Spectral gap of a quantum graph with 14 vertices and 22 wires

The wires are BC, CD, DK, HI, HK of length 1; AB, DJ, GI, HJ, IL of length 2; AJ, AM, BE, BF, CN, EF, GJ of length 3; EG, EH, GL, IK, KL of length 4. The Hamiltonian is −d²/dx², with ψ continuous and outgoing slopes that add up to zero at each vertex, so λ₁ = 0. Bound the gap λ₂. How far does it fall when a wire is cut at its midpoint?

Bounds are rounded outwards (lower ones down, upper ones up). Percentages and ratios come from the printed bounds.

Cutting AM or CN disconnects the graph, so rearrangement compares it only with an interval of the same length 56 (Nicaise): λ₂ ≥ π²/3136 ≥ 0.00314.

From above, take ψ linear on each wire, with A = 8, B = 6, C = 4, D = 0, E = 3, F = 7, G = −5, H = −4, I = −6, J = −1, K = −4, L = −8, M = 12, N = 6.

wire | ℓ | ∫ψ′² | ∫ψ | ∫ψ²
AB | 2 | 2 | 14 | 296/3
AJ | 3 | 27 | 21/2 | 57
AM | 3 | 16/3 | 30 | 304
BC | 1 | 4 | 5 | 76/3
BE | 3 | 3 | 27/2 | 63
BF | 3 | 1/3 | 39/2 | 127
CD | 1 | 16 | 2 | 16/3
CN | 3 | 4/3 | 15 | 76
DJ | 2 | 1/2 | −1 | 2/3
DK | 1 | 16 | −2 | 16/3
EF | 3 | 16/3 | 15 | 79
EG | 4 | 16 | −4 | 76/3
EH | 4 | 49/4 | −2 | 52/3
GI | 2 | 1/2 | −11 | 182/3
GJ | 3 | 16/3 | −9 | 31
GL | 4 | 9/4 | −26 | 172
HI | 1 | 4 | −5 | 76/3
HJ | 2 | 9/2 | −5 | 14
HK | 1 | 0 | −4 | 16
IK | 4 | 1 | −20 | 304/3
IL | 2 | 2 | −14 | 296/3
KL | 4 | 4 | −24 | 448/3
all | 56 | 398/3 | −5/2 | 4657/3

With its mean removed, λ₂ ≤ (398/3)/(4657/3 − (−5/2)²/56) = 89152/1043093 ≤ 0.08547.

On all such functions, ∫ψ′² − 0.084∫ψ² has the diagonal (0.9427, 1.915, 2.193, 2.388, 0.7747, 0.4987, 0.9693, 2.526, 1.998, 1.387, 2.22, 0.72, 0.2493, 0.2493) and the off-diagonals −1.014 for ℓ = 1, −0.528 for ℓ = 2, −0.3753 for ℓ = 3 and −0.306 for ℓ = 4. Of its pivots 0.943, 1.62, 1.56, 1.73, 0.639, −0.047, 2.11, 3.05, 1.69, 1.71, 1.67, 0.420, 0.031, 0.036, one is negative, so these functions' gap exceeds 0.084. The rest of a general ψ vanishes at the vertices, adds its energy without a cross term, and costs at least π²/16. By Cauchy–Schwarz, 1/λ₂ ≤ 1/0.084 + 16/π², so λ₂ ≥ 0.07393. Dividing the wires into equal elements, the same two arguments give:

length | nodes | lower | upper | width/upper | time
1 | 48 | 0.07945 | 0.08011 | 0.82% | 4 ms
1/2 | 104 | 0.07954 | 0.07971 | 0.21% | 10 ms
1/4 | 216 | 0.079567 | 0.079608 | 0.052% | 40 ms
1/8 | 440 | 0.079572 | 0.079583 | 0.014% | 0.2 s

On a wire of length ℓ, a solution of energy k² is fixed by its end values, which allows an exact count. The number of levels below k² is Σ⌊kℓ/π⌋ plus the number of negative Gaussian pivots of the vertex matrix with diagonal Σ cot kℓ and off-diagonals −1/sin kℓ.

Here every kℓ is below π, so only the pivots count.

k | pivots, A to N | count
0.28208 | 3.35, 5.76, 5.54, 6.15, 2.24, −0.190, 7.12, 10.7, 5.95, 5.89, 5.78, 1.43, 0.093, 0.0010 | 1
0.28209 | 3.35, 5.76, 5.54, 6.15, 2.24, −0.191, 7.12, 10.7, 5.95, 5.89, 5.77, 1.42, 0.093, −2.7×10⁻⁵ | 2

The count alone gives 0.0795691 ≤ λ₂ ≤ 0.0795748, and its lower bound is 25 times the first one. The elements' best lower bound is sharper, so in all 0.079572 ≤ λ₂ ≤ 0.0795748.

A cut only removes a constraint, so it cannot raise λ₂. The same count is repeated for each wire that lies on a loop.

cut | trial ψ at its vertices | new λ₂ ≥ | new λ₂ ≤ | change of midpoint
AJ | 8, −1 | 0.048570 | 0.048571 | −39%
EG | 3, −5 | 0.057477 | 0.057479 | −28%
EH | 3, −4 | 0.063196 | 0.063198 | −21%
CD | 4, 0 | 0.044465 | 0.044466 | −44%
DK | 0, −4 | 0.054818 | 0.054819 | −31%
EF | 3, 7 | 0.066113 | 0.066114 | −17%
GJ | −5, −1 | 0.069290 | 0.069291 | −13%
KL | −4, −8 | 0.072404 | 0.072405 | −9.0%
BE | 6, 3 | 0.071656 | 0.071657 | −9.9%
GL | −5, −8 | 0.075720 | 0.075721 | −4.8%
HJ | −4, −1 | 0.073108 | 0.073109 | −8.1%
AB | 8, 6 | 0.047906 | 0.047907 | −40%
BC | 6, 4 | 0.051679 | 0.051681 | −35%
HI | −4, −6 | 0.069357 | 0.069358 | −13%
IK | −6, −4 | 0.078254 | 0.078255 | −1.7%
IL | −6, −8 | 0.074380 | 0.074381 | −6.5%
BF | 6, 7 | 0.072030 | 0.072031 | −9.5%
DJ | 0, −1 | 0.079337 | 0.079338 | −0.30%
GI | −5, −6 | 0.079026 | 0.079027 | −0.69%
HK | −4, −4 | 0.079568 | 0.079569 | −0.006%

Among these, the largest fall is 44%, for CD.